A two-dimensional exciton on an ionized acceptor in a trap: a lower bound from the local energy, built term by term

Particles 1 and 2 move in the xy plane with masses 1 and 4 and charges −1 and 1, around a fixed particle 3 of charge −1. The distances of 1 and 2 from 3 are a and b, and from each other u. Throughout, ∇² stands for Σ∇ᵢ²/mᵢ and ∇f·∇g for Σ∇ᵢf·∇ᵢg/mᵢ, summed over the moving particles. Harmonic traps of frequencies 0.8 and 0.25 pull 1 and 2 towards 3. E is the ground-state energy. In units with ħ = 1, in which the Coulomb energy of unit charges at unit distance is 1,
  H = −∇²/2 + V, with V = 1/a − 1/b − 1/u + 8a²/25 + b²/8.
A large variational calculation gives E ≈ −7.22681 (computed). The task is to prove a lower bound without a basis set.

The configurations are |a − b| ≤ u ≤ a + b. The cosines of the triangle's angles at 1, 2 and 3 are c₁ = (a² + u² − b²)/(2au), c₂ = (b² + u² − a²)/(2bu) and c = (a² + b² − u²)/(2ab). The lowest state is unique and has no nodes, so it is a function of a, b and u. With Δ = ∇²,
  |∇a|² = 1, |∇b|² = 1/4, |∇u|² = 5/4, ∇a·∇b = 0, ∇a·∇u = c₁, ∇b·∇u = c₂/4, Δa = 1/a, Δb = 1/(4b), Δu = 5/(4u).

The local energy of φ = exp(−S) is
  W = Hφ/φ = V + ΔS/2 − |∇S|²/2.
For any state ψ of this form, integration by parts gives ⟨ψ|H − W|ψ⟩ = ∫|∇ψ − ψ∇φ/φ|²/2 ≥ 0, so E ≥ inf W (Barta's inequality). Here S must be finite inside the region. It may have cusps, but no kink across a surface, which would add a delta function to W. W is concave in the coefficients of S, so optimizing them is a convex problem with one constraint for each configuration, and only a few constraints are active. Adding a multiple of f to S changes W at the rate Δf/2 − ∇S·∇f. It can raise the best bound by at most its coefficient times the sum of these rates, weighted by the active constraints' Lagrange multipliers. Limits are for ε → 0⁺. Where W diverges, the constraint is that its leading coefficient is not negative, and the rates are those of that coefficient. The rates use the printed coefficients. Multipliers and optimized values are only computed. The multipliers add up to 1, apart from those where W diverges, and negligible ones are left out. “Proved” means that W ≥ the bound, with its denominators cleared, was verified rigorously for all configurations by Bernstein subdivision. Proved bounds are rounded down, and the gaps and their percentages come from the bounds and E as printed.

Start with S = αa + βb + γu + δa² + ηb², for which
  W = (α + 2)/(2a) + (β − 8)/(8b) + (5γ − 8)/(8u) − 5γ²/8 + 2δ + η/2 + 8a²/25 + b²/8 − (α + 2δa)²/2 − (β + 2ηb)²/8 − γc₁(α + 2δa) − γc₂(β + 2ηb)/4.
With η = −0.5, δ = 0.1, γ = 1.6, β = 8 and α = −0.6, E ≥ −11.3 is proved, which leaves a gap of 4.1 to the computed E.
At the optimum, the active constraints are:
  (1) a = 1.21, b = 0.043, u = 1.253 (in line on opposite sides of 3): multiplier 0.8
  (2) a = 0.451, b = 0.488, u = 0.037 (in line on the same side of 3): multiplier 0.2
  (3) a = 1/ε, b = 2/ε, u = 1/ε (both far away, in line on the same side of 3): ε²W → −2δ² − 2η² + 0.82, multiplier 0.057

Each new term comes from a scan of simple ones, with constants sized from the variational wave function. Every candidate in turn is added, with all the coefficients roughly optimized, and one is picked by how much of the gap it closes, with a penalty for a long Δf. The other candidates shown are sampled afterwards, favouring those that gain, but leaving out any that beat it or nearly tie. Pairs of the candidates shown are tried too, though some may be skipped. A pair is kept only if it looks clearly better than those tried that include the term picked and have no tiny coefficient. The search also tries dropping a term that it added earlier, or changing any constant in it. These tries are reported only when they are adopted.

Round 1. About 170 candidates are tried for a term ζf, including these:
  f = u²/(3 + u), Δf = 5/(3 + u) − 25u/(4(3 + u)²) + 5u²/(2(3 + u)³).
  f = (u − a)²/(0.05 + b)², Δf = −2(u − a)/(a(0.05 + b)²) + 5(u − a)/(2u(0.05 + b)²) + (9 − 8c₁)/(2(0.05 + b)²) − (u − a)²/(2b(0.05 + b)³) − 2c₂(u − a)/(0.05 + b)³ + 3(u − a)²/(2(0.05 + b)⁴).
  f = (u − a)²/(0.5 + a + u), Δf = −2(u − a)/(a(0.5 + a + u)) + 5(u − a)/(2u(0.5 + a + u)) + (9 − 8c₁)/(2(0.5 + a + u)) − (u − a)²/(a(0.5 + a + u)²) − 5(u − a)²/(4u(0.5 + a + u)²) − (u − a)/(0.5 + a + u)² + (9 + 8c₁)(u − a)²/(2(0.5 + a + u)³).
  f = a²/(b + u), Δf = 4/(b + u) − a²/(4b(b + u)²) − 5a²/(4u(b + u)²) − 4ac₁/(b + u)² + a²(3 + c₂)/(b + u)³.
  f = u²/(1 + a + b), Δf = 5/(1 + a + b) − u²/(a(1 + a + b)²) − u²/(4b(1 + a + b)²) − u(4c₁ + c₂)/(1 + a + b)² + 5u²/(2(1 + a + b)³).
  f = u²/(3 + a + b)², Δf = 5/(3 + a + b)² − 2u²/(a(3 + a + b)³) − u²/(2b(3 + a + b)³) − 2u(4c₁ + c₂)/(3 + a + b)³ + 15u²/(2(3 + a + b)⁴).
  f = (u − a)²/(2 + a + u), Δf = −2(u − a)/(a(2 + a + u)) + 5(u − a)/(2u(2 + a + u)) + (9 − 8c₁)/(2(2 + a + u)) − (u − a)²/(a(2 + a + u)²) − 5(u − a)²/(4u(2 + a + u)²) − (u − a)/(2 + a + u)² + (9 + 8c₁)(u − a)²/(2(2 + a + u)³).
With all the coefficients optimized again:
  f | rates at (1), (2), (3) | weighted sum | best ζ | bound
  u²/(3 + u) | −1.4, 0.70, 0 | −0.98 | −4.1 | −9.3
  (u − a)²/(0.05 + b)² | −31, −3.2, 0 | −25 | −0.026 | −10.9
  (u − a)²/(0.5 + a + u) | 0.016, −6.0, 0 | −1.2 | no gain (meaning under about 1% of what is left to gain)
  a²/(b + u) | 1.4, 5.8, 0 | 2.3 | 0.058 | −11.1
  u²/(1 + a + b) | −3.3, 1.1, 0 | −2.4 | −1.5 | −8.9
  u²/(3 + a + b)² | −0.42, 0.14, 0 | −0.31 | −12 | −9.0
  (u − a)²/(2 + a + u) | 0.011, −1.8, 0 | −0.35 | no gain
Keep u²/(1 + a + b), so that S = αa + βb + γu + δa² + ηb² + ζu²/(1 + a + b).
With ζ = −1.5, η = −0.5, δ = 0.2, γ = 1.66, β = 8 and α = 0.55, E ≥ −8.94 is proved, which leaves a gap of 1.7.
At the optimum, the active constraints are:
  (1) a = 0.455, b = 0.049, u = 0.504 (in line on opposite sides of 3): multiplier 0.53
  (2) a = 0.529, b = 0.616, u = 0.087 (in line on the same side of 3): multiplier 0.29
  (3) a = 2.32, b = 0.12, u = 2.2 (in line on the same side of 3): multiplier 0.18
  (4) a = ε + ε², b = ε², u = ε (both at 3, in line on the same side of 3): ε²W → β/8 − 1, multiplier 4.8
  (5) a = ε, b = 1/ε + ε, u = 1/ε (particle 1 at 3, particle 2 far away, in line on the same side of 3): ε²W → 1/8 − η²/2, multiplier 0.99

Round 2. About 170 candidates are tried for a term κf, including these:
  f = a(b − u)/(3 + b + u).
  f = ln(1 + (b − u)²), Δf = (b − u)/(2b(1 + (b − u)²)) − 5(b − u)/(2u(1 + (b − u)²)) + (3 − c₂)/(1 + (b − u)²) + 2(b − u)²(c₂ − 3)/(1 + (b − u)²)².
  f = ln(0.3 + (b − u)²), Δf = (b − u)/(2b(0.3 + (b − u)²)) − 5(b − u)/(2u(0.3 + (b − u)²)) + (3 − c₂)/(0.3 + (b − u)²) + 2(b − u)²(c₂ − 3)/(0.3 + (b − u)²)².
  f = bu/(a + b + u), Δf = −(a⁴ − 2a²b² + 2a²bu − 2a²u² − 5ab³ − au³ − 4b⁴ + 8b³u)/(4abu(a + b + u)²).
With all the coefficients optimized again:
  f | rates at (1), (2), (3), (4), (5) | weighted sum | best κ | bound
  a(b − u)/(3 + b + u) | 0.17, −0.33, −0.30, 0, 0 | −0.060 | no gain
  ln(1 + (b − u)²) | −1.6, −4.7, 1.2, 0, 0 | −2.0 | −0.33 | −8.63
  ln(0.3 + (b − u)²) | −4.8, −11, 1.2, 0, 0 | −5.5 | −0.13 | −8.48
  bu/(a + b + u) | 0.12, 1.8, −0.56, 0.063, 0 | 0.79 | 2.0 | −7.98
Keep bu/(a + b + u), so that S = αa + βb + γu + δa² + ηb² + ζu²/(1 + a + b) + κbu/(a + b + u).
With κ = 2, ζ = −0.8, η = −0.07, δ = 0.2, γ = 0.87, β = 7 and α = 0.45, E ≥ −7.99 is proved, which leaves a gap of 0.76.
At the optimum, the active constraints are:
  (1) a = 0.535, b = 0.055, u = 0.59 (in line on opposite sides of 3): multiplier 0.61
  (2) a = 1.657, b = 0.087, u = 1.57 (in line on the same side of 3): multiplier 0.33
  (3) a = 0.67, b = 0.92, u = 0.25 (in line on the same side of 3): multiplier 0.06
  (4) a = ε + ε², b = ε², u = ε (both at 3, in line on the same side of 3): ε²W → β/8 + κ/16 − 1, multiplier 0.86
  (5) a = 1.56ε, b = ε, u = 0.56ε (both at 3, in line on the same side of 3): the coefficient of 1/ε in W, multiplier 0.8

Round 3. About 170 candidates are tried for a term νf, including these:
  f = ln(0.5 + a + u), Δf = 1/(a(0.5 + a + u)) + 5/(4u(0.5 + a + u)) − (9 + 8c₁)/(4(0.5 + a + u)²).
  f = ln(0.3 + u), Δf = 5/(4u(0.3 + u)) − 5/(4(0.3 + u)²).
  f = (a − b)²/(1 + a + b)², Δf = 2(a − b)/(a(1 + a + b)²) − (a − b)/(2b(1 + a + b)²) + 5/(2(1 + a + b)²) − 2(a − b)²/(a(1 + a + b)³) − (a − b)²/(2b(1 + a + b)³) − 6(a − b)/(1 + a + b)³ + 15(a − b)²/(2(1 + a + b)⁴).
  f = ln(0.5 + u²), Δf = 10/(1 + 2u²)².
  f = (u − a)²/(0.05 + b), Δf = −2(u − a)/(a(0.05 + b)) + 5(u − a)/(2u(0.05 + b)) + (9 − 8c₁)/(2(0.05 + b)) − (u − a)²/(4b(0.05 + b)²) − c₂(u − a)/(0.05 + b)² + (u − a)²/(2(0.05 + b)³).
With all the coefficients optimized again:
  f | rates at (1), (2), (3), (4), (5) | weighted sum | best ν | bound
  ln(0.5 + a + u) | −2.2, −0.13, 0.71, 0, 2.9 | 0.98 | 0.26 | −7.84
  ln(0.3 + u) | −3.1, 0.42, −3.2, 0, 3.7 | 1.0 | 0.38 | −7.76
  (a − b)²/(1 + a + b)² | 0.15, 0.32, −0.043, 0, 0 | 0.19 | 0.63 | −7.93
  ln(0.5 + u²) | −2.6, 0.90, 1.2, 0, 0 | −1.2 | −0.24 | −7.78
  (u − a)²/(0.05 + b) | −1.6, −2.2, 7.1, 0, 0 | −1.3 | −0.014 | −7.96
Keep ln(0.3 + u), so that S = αa + βb + γu + δa² + ηb² + ζu²/(1 + a + b) + κbu/(a + b + u) + ν ln(0.3 + u).
With ν = 0.4, κ = 2.6, ζ = 0.04, η = −0.2, δ = 0.38, γ = −0.27, β = 6.85 and α = 0.3, E ≥ −7.78 is proved, which leaves a gap of 0.55.
At the optimum, the active constraints are:
  (1) a = 0.542, b = 0.051, u = 0.593 (in line on opposite sides of 3): multiplier 0.55
  (2) a = 1.925, b = 0.065, u = 1.86 (in line on the same side of 3): multiplier 0.21
  (3) a = 0.56, b = 0.63, u = 0.19 (17° apart as seen from 3): multiplier 0.13
  (4) a = 0.152, b = 0.069, u = 0.083 (in line on the same side of 3): multiplier 0.11

Round 4. The term u²/(1 + a + b) now adds little, as the others alone can reach −7.76.
Drop it, so that S = αa + βb + γu + δa² + ηb² + κbu/(a + b + u) + ν ln(0.3 + u).
With ν = 0.37, κ = 2.6, η = −0.1, δ = 0.36, γ = −0.21, β = 6.77 and α = 0.36, E ≥ −7.78 is proved, which leaves a gap of 0.55.
At the optimum, the active constraints are:
  (1) a = 0.542, b = 0.051, u = 0.593 (in line on opposite sides of 3): multiplier 0.54
  (2) a = 1.896, b = 0.066, u = 1.83 (in line on the same side of 3): multiplier 0.22
  (3) a = 0.553, b = 0.632, u = 0.187 (16° apart as seen from 3): multiplier 0.13
  (4) a = 0.15, b = 0.07, u = 0.08 (in line on the same side of 3): multiplier 0.11

Round 5. About 170 candidates are tried for a term ζf, including these:
  f = a²/(0.3 + b + u)², Δf = 4/(0.3 + b + u)² − a²/(2b(0.3 + b + u)³) − 5a²/(2u(0.3 + b + u)³) − 8ac₁/(0.3 + b + u)³ + 3a²(3 + c₂)/(0.3 + b + u)⁴.
  f = u²/(1 + a + b)², Δf = 5/(1 + a + b)² − 2u²/(a(1 + a + b)³) − u²/(2b(1 + a + b)³) − 2u(4c₁ + c₂)/(1 + a + b)³ + 15u²/(2(1 + a + b)⁴).
  f = a(b − u)/(1 + b + u).
  f = ln(0.1 + b²), Δf = 10/(1 + 10b²)².
  f = a²/(b + u).
  f = (b − u)/(0.3 + b + u), Δf = 1/(4b(0.3 + b + u)) − 5/(4u(0.3 + b + u)) − (b − u)/(4b(0.3 + b + u)²) − 5(b − u)/(4u(0.3 + b + u)²) + 2/(0.3 + b + u)² + (3 + c₂)(b − u)/(0.3 + b + u)³.
  f = (u − a)²/(0.05 + b)².
With all the coefficients optimized again:
  f | rates at (1), (2), (3), (4) | weighted sum | best ζ | bound
  a²/(0.3 + b + u)² | 1.8, −1.5, 3.4, −1.3 | 0.94 | 0.13 | −7.68
  u²/(1 + a + b)² | −1.0, 0.76, 0.33, 1.5 | −0.16 | −0.40 | −7.71
  a(b − u)/(1 + b + u) | 0.27, 0.54, −0.0048, −1.7 | 0.077 | no gain
  ln(0.1 + b²) | 2.7, 2.1, −4.7, 2.5 | 1.6 | 0.10 | −7.65
  a²/(b + u) | 2.2, −3.4, 4.2, −4.4 | 0.50 | 0.15 | −7.71
  (b − u)/(0.3 + b + u) | 1.4, −0.11, −0.32, −12 | −0.63 | −0.069 | −7.73
  (u − a)²/(0.05 + b)² | −28, −25, 8.9, −65 | −27 | −0.0012 | −7.75
Keep ln(0.1 + b²), so that S = αa + βb + γu + δa² + ηb² + κbu/(a + b + u) + ν ln(0.3 + u) + ζ ln(0.1 + b²).
With ζ = 0.1, ν = 0.38, κ = 2.8, η = −0.5, δ = 0.36, γ = −0.22, β = 6.63 and α = 0.33, E ≥ −7.68 is proved, which leaves a gap of 0.45.
At the optimum, the active constraints are:
  (1) a = 0.46026, b = 0.03026, u = 0.49 (169° apart as seen from 3): multiplier 0.3292
  (2) a = 0.86, b = 0.16, u = 1.02 (in line on opposite sides of 3): multiplier 0.22
  (3) a = 0.36, b = 0.326, u = 0.178 (30° apart as seen from 3): multiplier 0.21
  (4) a = 2.089, b = 0.129, u = 1.96 (in line on the same side of 3): multiplier 0.15
  (5) a = 0.139, b = 0.055, u = 0.084 (in line on the same side of 3): multiplier 0.09
  (6) a = 0.22, b = 0.02, u = 0.2 (in line on the same side of 3): multiplier 0.0008
  (7) a = ε, b = 1/ε + ε, u = 1/ε (particle 1 at 3, particle 2 far away, in line on the same side of 3): ε²W → 1/8 − η²/2, multiplier 0.04

Round 6. About 160 candidates are tried for a term τf, including these:
  f = u²/(1 + a + b).
  f = ln(1 + a + b), Δf = 1/(a(1 + a + b)) + 1/(4b(1 + a + b)) − 5/(4(1 + a + b)²).
  f = u²/(0.3 + a + b), Δf = 5/(0.3 + a + b) − u²/(a(0.3 + a + b)²) − u²/(4b(0.3 + a + b)²) − u(4c₁ + c₂)/(0.3 + a + b)² + 5u²/(2(0.3 + a + b)³).
  f = (b − u)/(0.3 + a), Δf = 1/(4b(0.3 + a)) − 5/(4u(0.3 + a)) − (b − u)/(a(0.3 + a)²) + 2c₁/(0.3 + a)² + 2(b − u)/(0.3 + a)³.
  f = ln(1 + a²), Δf = 4/(1 + a²)².
With all the coefficients optimized again:
  f | best τ | bound
  u²/(1 + a + b) | no gain
  ln(1 + a + b) | no gain
  u²/(0.3 + a + b) | −0.091 | −7.64
  (b − u)/(0.3 + a) | 0.021 | −7.65
  ln(1 + a²) | 0.31 | −7.61
Keep ln(1 + a²), so that S = αa + βb + γu + δa² + ηb² + κbu/(a + b + u) + ν ln(0.3 + u) + ζ ln(0.1 + b²) + τ ln(1 + a²).
With τ = 0.3, ζ = 0.09, ν = 0.4, κ = 2.5, η = −0.5, δ = 0.38, γ = −0.22, β = 6.77 and α = −0.03, E ≥ −7.63 is proved, which leaves a gap of 0.40.
At the optimum, the active constraints are:
  (1) a = 1.004, b = 0.148, u = 1.138 (153° apart as seen from 3): multiplier 0.31
  (2) a = 1.478, b = 0.058, u = 1.42 (in line on the same side of 3): multiplier 0.29
  (3) a = 0.36, b = 0.39, u = 0.17 (26° apart as seen from 3): multiplier 0.2
  (4) a = 0.419, b = 0.023, u = 0.442 (in line on opposite sides of 3): multiplier 0.16
  (5) a = 0.085, b = 0.03, u = 0.055 (in line on the same side of 3): multiplier 0.04
  (6) a = 1/ε, b = 2/ε, u = 1/ε (both far away, in line on the same side of 3): ε²W → −2δ² − 2η² + 0.82, multiplier 0.033

Round 7. About 160 candidates are tried for a term ξf, including these:
  f = au/(a + u), Δf = (5a⁴ + 3a³u − 8ab²u + 4au³ + 4u⁴)/(4au(a + u)³).
  f = bu/(1 + b + u)², Δf = 5b/(4u(1 + b + u)²) + u/(4b(1 + b + u)²) + c₂/(2(1 + b + u)²) − b(15 + 2c₂)/(2(1 + b + u)³) − u(3 + 2c₂)/(2(1 + b + u)³) + 3bu(3 + c₂)/(1 + b + u)⁴.
  f = (u − a)/(0.3 + b), Δf = −1/(a(0.3 + b)) + 5/(4u(0.3 + b)) − (u − a)/(4b(0.3 + b)²) − c₂/(2(0.3 + b)²) + (u − a)/(2(0.3 + b)³).
  f = b²/(0.5 + a + u), Δf = 1/(0.5 + a + u) − b²/(a(0.5 + a + u)²) − 5b²/(4u(0.5 + a + u)²) − bc₂/(0.5 + a + u)² + b²(9 + 8c₁)/(2(0.5 + a + u)³).
With all the coefficients optimized again:
  f | rates at (1), (2), (3), (4), (5), (6) | weighted sum | best ξ | bound
  au/(a + u) | −0.73, −0.0032, −0.61, −0.33, 4.1, 0 | −0.24 | −0.51 | −7.55
  bu/(1 + b + u)² | −0.273, −0.00639, −0.125, 0.628, 0.129, 0 | −0.0058 | no gain
  (u − a)/(0.3 + b) | −4.0, 7.5, −0.89, −8.7, 24, 0 | 0.33 | no gain
  b²/(0.5 + a + u) | −0.034, 0.082, −0.99, 0.29, 0.65, 0 | −0.11 | −0.45 | −7.60
Keep au/(a + u), so that S = αa + βb + γu + δa² + ηb² + κbu/(a + b + u) + ν ln(0.3 + u) + ζ ln(0.1 + b²) + τ ln(1 + a²) + ξau/(a + u).
With ξ = −0.5, τ = 0.5, ζ = 0.09, ν = 0.45, κ = 2.2, η = −0.4, δ = 0.4, γ = −0.14, β = 6.92 and α = −0.2, E ≥ −7.6 is proved, which leaves a gap of 0.37.
At the optimum, the active constraints are:
  (1) a = 1.494, b = 0.124, u = 1.37 (in line on the same side of 3): multiplier 0.33
  (2) a = 0.951, b = 0.165, u = 1.116 (in line on opposite sides of 3): multiplier 0.32
  (3) a = 0.305, b = 0.025, u = 0.33 (in line on opposite sides of 3): multiplier 0.26
  (4) a = 0.477, b = 0.46, u = 0.135 (16° apart as seen from 3): multiplier 0.06
  (5) a = 0.09, b = 0.04, u = 0.05 (in line on the same side of 3): multiplier 0.03

Round 8. About 160 candidates are tried for a term θf, including these:
  f = (u − a)²/(5 + a + u)², Δf = −2(u − a)/(a(5 + a + u)²) + 5(u − a)/(2u(5 + a + u)²) + (9 − 8c₁)/(2(5 + a + u)²) − 2(u − a)²/(a(5 + a + u)³) − 5(u − a)²/(2u(5 + a + u)³) − 2(u − a)/(5 + a + u)³ + 3(9 + 8c₁)(u − a)²/(2(5 + a + u)⁴).
  f = (b − u)/(0.3 + b + u).
  f = (a − b)²/(1 + a + b)².
  f = ab/(1 + a + b)², Δf = a/(4b(1 + a + b)²) + b/(a(1 + a + b)²) − 3a/(2(1 + a + b)³) − 6b/(1 + a + b)³ + 15ab/(2(1 + a + b)⁴).
  f = (u − a)²/(5 + a + u), Δf = −2(u − a)/(a(5 + a + u)) + 5(u − a)/(2u(5 + a + u)) + (9 − 8c₁)/(2(5 + a + u)) − (u − a)²/(a(5 + a + u)²) − 5(u − a)²/(4u(5 + a + u)²) − (u − a)/(5 + a + u)² + (9 + 8c₁)(u − a)²/(2(5 + a + u)³).
  f = ln(0.3 + (b − u)²).
One more from the sample is left out, because its weighted sum of rates is unreliable.
With all the coefficients optimized again:
  f | rates at (1), (2), (3), (4), (5) | weighted sum | best θ | bound
  (u − a)²/(5 + a + u)² | −0.0041, −0.0082, 0.0048, −0.000010, −0.016 | −0.0032 | −4.0 | −7.546
  (b − u)/(0.3 + b + u) | −1.0, −0.77, 7.3, −3.3, −22 | 0.46 | 0.019 | −7.546
  (a − b)²/(1 + a + b)² | 0.51, 0.67, −0.41, 0.34, 1.1 | 0.33 | 0.25 | −7.505
  ab/(1 + a + b)² | −0.23, −0.29, 0.41, −0.18, 0.14 | −0.069 | −1.5 | −7.498
  (u − a)²/(5 + a + u) | −0.034, −0.058, 0.027, 0.0018, −0.084 | −0.025 | −0.53 | −7.546
  ln(0.3 + (b − u)²) | 2.1, −2.3, −4.5, −5.0, 7.4 | −1.3 | −0.060 | −7.510
Keep ab/(1 + a + b)², so that S = αa + βb + γu + δa² + ηb² + κbu/(a + b + u) + ν ln(0.3 + u) + ζ ln(0.1 + b²) + τ ln(1 + a²) + ξau/(a + u) + θab/(1 + a + b)².
With θ = −1.5, ξ = −0.6, τ = 0.6, ζ = 0.06, ν = 0.47, κ = 2.3, η = −0.47, δ = 0.4, γ = −0.13, β = 7.23 and α = −0.36, E ≥ −7.52 is proved, which leaves a gap of 0.29.

In all, S = −0.36a + 7.23b − 0.13u + 0.4a² − 0.47b² + 2.3bu/(a + b + u) + 0.47 ln(0.3 + u) + 0.06 ln(0.1 + b²) + 0.6 ln(1 + a²) − 0.6au/(a + u) − 1.5ab/(1 + a + b)²
gives E ≥ −7.52. The gap is 7.2% of the first one. Optimized, all the terms give −7.50, and leaving out one that was added earlier would give:
  without bu/(a + b + u): −9.02
  without ln(0.3 + u): −8.60
  without ln(0.1 + b²): −7.58
  without ln(1 + a²): −7.60
  without au/(a + u): −7.61